Four spin-½ fermions on a ring with a barrier

Four spin-½ fermions (ħ = m = 1) move in the continuum on a ring of circumference 12, with −6 ≤ x ≤ 6, in the potential v(x) = χ[−0.25, 0.25], where χ is 1 on its interval and 0 elsewhere. They have the softened dipolar repulsion w(r) = 2/(r² + 1)^(3/2) along the chord r = (12/π)|sin(πΔx/12)|. E is the lowest singlet without flux. What does a flux Φ of half a quantum do?

Bounds, including those on w and one-particle levels, are rounded outwards (lower ones down, upper ones up). Gaps come from the printed numbers.

The lowest one-particle levels are:
Φ | orbital | free wavenumber | energy to first order in v | certified at least
0 | 1 | 0 | 0 + 0.042 | 0.020
0 | 2, 3 | ±(1/6)π | 0.137 + 0.042 ± 0.041 | 0.137, 0.205
0 | 4, 5 | ±(1/3)π | 0.548 + 0.042 ± 0.040 | 0.550, 0.628
½ | 1, 2 | ±(1/12)π | 0.034 + 0.042 ± 0.042 | 0.034, 0.086
½ | 3, 4 | ±(1/4)π | 0.308 + 0.042 ± 0.041 | 0.309, 0.384
Dropping w gives E ≥ 2 × 0.020 + 2 × 0.137 = 0.314, and w ≥ w(12/π) ≥ 0.032 for each of six pairs raises that to 0.506.

A preliminary trial state gives E ≤ 1.49. Bazley's inequality w ≥ P[P(w + c)⁻¹P]⁻¹P − c holds for any projection P and shift c > 0. If P keeps the orbital products with energy under the cutoff 1.49 + 6c, all others stay at or above 1.49, and a finite matrix gives the bound. Projected singly, the pairs in the orbitals (1,1,2,2), even or odd under exchange, would trade means for harmonic means:
pair | number | ⟨w⟩ | 1/⟨1/(w + 0.02)⟩ − 0.02
(1,1) even | 1 | 0.401 | 0.095
(1,2) odd | 3 | 0.354 − 0.279 ≈ 0.075 | 0.049
(1,2) even | 1 | 0.354 + 0.279 ≈ 0.633 | 0.188
(2,2) even | 1 | 0.442 | 0.084
First order is about 0.314 + 0.401 + 3 × 0.075 + 0.633 + 0.442 ≈ 2.015. The cutoff 1.61 keeps 49 singlets and gives 1.285. The best trial state's main configurations in the first eight orbitals have these uncertified weights.
orbitals | energy | in that matrix's lowest state | in the best trial state
(1,1,2,2) | 2 × 0.020 + 2 × 0.137 = 0.314 | 0.4852 | 0.4731
(2,2,3,3) | 2 × 0.137 + 2 × 0.205 = 0.684 | 0.2115 | 0.1529
(1,2,3,4) | 0.020 + 0.137 + 0.205 + 0.550 = 0.912 | 0.0719 | 0.1034
(1,2,2,3) | 0.020 + 2 × 0.137 + 0.205 = 0.499 | 0.0903 | 0.0760
(1,2,2,5) | 0.020 + 2 × 0.137 + 0.628 = 0.922 | 0.0372 | 0.0440
(1,1,4,4) | 2 × 0.020 + 2 × 0.550 = 1.140 | 0.0314 | 0.0363
(1,1,5,5) | 2 × 0.020 + 2 × 0.628 = 1.296 | 0.0136 | 0.0188
all others | – | 0.0589 | 0.0955

Rayleigh–Ritz gives upper bounds, and gaps are relative to w's effect, 1.14.
c | cutoff | states | lower | upper | gap | time
0.02 | 1.61 | 49 | 1.28 | 1.51 | 20% | 40 ms
0.2 | 2.69 | 137 | 1.407 | 1.472 | 5.7% | 60 ms
0.5 | 4.49 | 410 | 1.441 | 1.454 | 1.1% | 0.13 s
1 | 7.49 | 1149 | 1.4496 | 1.4516 | 0.18% | 0.74 s
At the fixed cutoff 4.49, c = 0.025 gives 1.425, c = 0.25 gives 1.437, c = 0.5 gives 1.441 and c = 0.55 gives only the omitted states' 4.49 − 6 × 0.55 = 1.19. Altogether 1.4496 ≤ E ≤ 1.4516.

The same method encloses the other states.
state | bound without w | main orbitals and weight | lower | upper | minus E
lowest triplet at Φ = 0 | 0.382 | (1,1,2,3), 71% | 1.4118 | 1.4138 | [−0.0398, −0.0358]
lowest quintet at Φ = 0 | 0.912 | (1,2,3,4), 97% | 1.61200 | 1.61239 | [0.16040, 0.16279]
lowest singlet at Φ = ½ | 0.240 | (1,1,2,2), 67% | 1.3681 | 1.3695 | [−0.0835, −0.0801]
lowest triplet at Φ = ½ | 0.463 | (1,2,2,3), 42% | 1.4856 | 1.4880 | [0.0340, 0.0384]
lowest quintet at Φ = ½ | 0.813 | (1,2,3,4), 97% | 1.52076 | 1.52117 | [0.06916, 0.07157]
The flux lowers the ground state by between 0.0423 and 0.0457. The ground state is a triplet at Φ = 0 and a singlet at Φ = ½.

Other repulsions give:
w | ground state at Φ = 0 | at Φ = ½ | shift
0.2/(r² + 1)^(3/2) | singlet [0.47658, 0.47744] | singlet [0.39269, 0.39365] | [−0.08475, −0.08293]
0.5/(r² + 1)^(3/2) | singlet [0.6880, 0.6907] | singlet [0.5969, 0.5994] | [−0.0938, −0.0886]
1/(r² + 1)^(3/2) | triplet [0.9654, 0.9703] | singlet [0.8902, 0.8947] | [−0.0801, −0.0707]
3/(r² + 1)^(3/2) | triplet [1.7796, 1.7891] | singlet [1.7555, 1.7616] | [−0.0336, −0.0180]